A metal ion with 8 nuclei, in a field

An electron spin 1/2 has H = 400 Sᶻ + Σ A S·I (model values, MHz) with 1 × ⁵⁹Co (I = 7/2, A = 50), 4 × ¹⁴N (I = 1, A = 4), 1 × ¹H (I = 1/2, A = 2) and 2 × ¹⁴N (I = 1, A = −8). Bound the lowest energy E at M = Sᶻ + Σ Iᶻ = −15/2, −1/2 and 7/2.

Bounds are rounded outwards (lower ones down, upper ones up), and the pieces' minima and the coefficients in Hψ/ψ are rounded down. Gains and percentages come from the printed bounds.

A star of bonds has no sign problem, so by Perron–Frobenius each group's total spin K is maximal in the lowest state, K = (7/2, 4, 1/2, 2). Give each a piece A S·K + βSᶻ − μm, with m = Sᶻ + Kᶻ. These sum to H − μM if Σβ = 400 + 3μ, and then E ≥ μM + the sum of their minima. Their lower Breit–Rabi levels are −A/4 − μm − ½√(A²(K+½)² + 2Aβm + β²), or AK/2 ± β/2 − μm in the stretched states m = ±(K+½). With μ = 0, β = (362, 30, 8, 0) gives E ≥ −276.907 − 23.716 − 4.624 − 8.000 = −313.247 at every M.

Barta's bound is E ≥ min Hψ/ψ for any ψ > 0, with the off-diagonal elements made negative. View a group as 2K qubits with n up, and take ψ = Π zⁿ. To the diagonal energy, flip-flops add −Σ|A|z(2K − n)/2 with the electron up, and −Σ|A|n/(2z) with it down.

M = −15/2. The basis state Sᶻ = −1/2, Kᶻ = (−1/2, −4, −1/2, −2) gives E ≤ −(400 − 50×1/2 − 4×4 − 2×1/2 + 8×2)/2 = −187. With μ = −26.8 the minima are:
  A = 50, β = 395.6, at m = −2: −12.5 − 53.6 − ½√(200² − 79120 + 395.6²) ≥ −237.404
  A = 4, β = −9.5, at m = −9/2 (stretched): 8 + 4.75 − 120.6 ≥ −107.850
  A = 2, β = −25.8, at m = 0: −0.5 − ½√(2² + 25.8²) ≥ −13.439
  A = −8, β = −40.7, at m = −5/2 (stretched): −8 + 20.35 − 67 ≥ −54.650
So E ≥ −237.404 − 107.850 − 13.439 − 54.650 + 201 = −212.343. With z = (1.88, 0.0551, 0.0268, 0.0946), Hψ/ψ is at least:
  electron up, Σn = 2: −219.422 + 72n₁ + 2.11n₂ + 1.026n₃ − 3.622n₄, least at (0, 0, 0, 2): −226.666
  electron down, Σn = 3: −112 − 38.298n₁ − 38.298n₂ − 38.314n₃ − 38.284n₄, least at (2, 0, 1, 0): −226.91
So E ≥ −226.91 by Barta. Diagonalizing 25 states certifies [−212.266, −212.265], with ⟨Kᶻ⟩ ≈ (−0.57, −4.00, −0.50, −2.00).

M = −1/2. The basis state Sᶻ = −1/2, Kᶻ = (7/2, −1, −1/2, −2) gives E ≤ −(400 + 50×7/2 − 4×1 − 2×1/2 + 8×2)/2 = −293. With μ = −2.2 the minima are:
  A = 50, β = 337, at m = 3: −12.5 + 6.6 − ½√(200² + 101100 + 337²) ≥ −258.224
  A = 4, β = 64, at m = −5/2: −1 − 5.5 − ½√(18² − 1280 + 64²) ≥ −34.518
  A = 2, β = 0, at m = −1 (stretched): 0.5 + 0 − 2.2 ≥ −1.700
  A = −8, β = −7.6, at m = −5/2 (stretched): −8 + 3.8 − 5.5 ≥ −9.700
So E ≥ −258.224 − 34.518 − 1.700 − 9.700 + 1.1 = −303.042. With z = (2.58, 2.23, 1, 1), Hψ/ψ is at least:
  electron up, Σn = 9: −392.18 + 89.5n₁ + 6.46n₂ + 2n₃, least at (0, 4, 1, 4): −364.34
  electron down, Σn = 10: −112 − 34.69n₁ − 2.897n₂ − 2n₃, least at (7, 3, 0, 0): −363.521
So E ≥ −364.34 by Barta. Diagonalizing 142 states certifies [−300.9199, −300.9198], with ⟨Kᶻ⟩ ≈ (3.48, −1.00, −0.50, −2.00).

M = 7/2. The basis state Sᶻ = −1/2, Kᶻ = (7/2, 3, −1/2, −2) gives E ≤ −(400 + 50×7/2 + 4×3 − 2×1/2 + 8×2)/2 = −301. With μ = −1.6 the minima are:
  A = 50, β = 354, at m = 3: −12.5 + 4.8 − ½√(200² + 106200 + 354²) ≥ −268.236
  A = 4, β = 46, at m = 5/2: −1 + 4 − ½√(18² + 920 + 46²) ≥ −25.983
  A = 2, β = 1.2, at m = −1 (stretched): 0.5 − 0.6 − 1.6 ≥ −1.700
  A = −8, β = −6, at m = −5/2 (stretched): −8 + 3 − 4 ≥ −9.000
So E ≥ −268.236 − 25.983 − 1.700 − 9.000 − 5.6 = −310.519. With z = (2.73, 45.7, 1, 1), Hψ/ψ is at least:
  electron up, Σn = 13: −1113.95 + 93.25n₁ + 93.4n₂ + 2n₃, least at (7, 1, 1, 4): −365.8
  electron down, Σn = 14: −112 − 34.158n₁ − 2.044n₂ − 2n₃, least at (7, 7, 0, 0): −365.414
So E ≥ −365.8 by Barta. Diagonalizing 100 states certifies [−308.6395, −308.6394], with ⟨Kᶻ⟩ ≈ (3.48, 3.00, −0.50, −2.00).

Each bound's distance from the upper end of E's enclosure, relative to that end's gain below the basis state. The last two bounds optimize a log ψ that is quadratic in the n's:
M | gain | pieces | Barta | quadratic, lower | quadratic, upper
−15/2 | 25.265 | 0.31% | 58% | −212.266 (<0.01%) | −212.265 (<0.01%)
−1/2 | 7.9198 | 27% | 801% | −302.23 (17%) | −300.9190 (0.010%)
7/2 | 7.6394 | 25% | 748% | −309.44 (10%) | −308.6391 (<0.01%)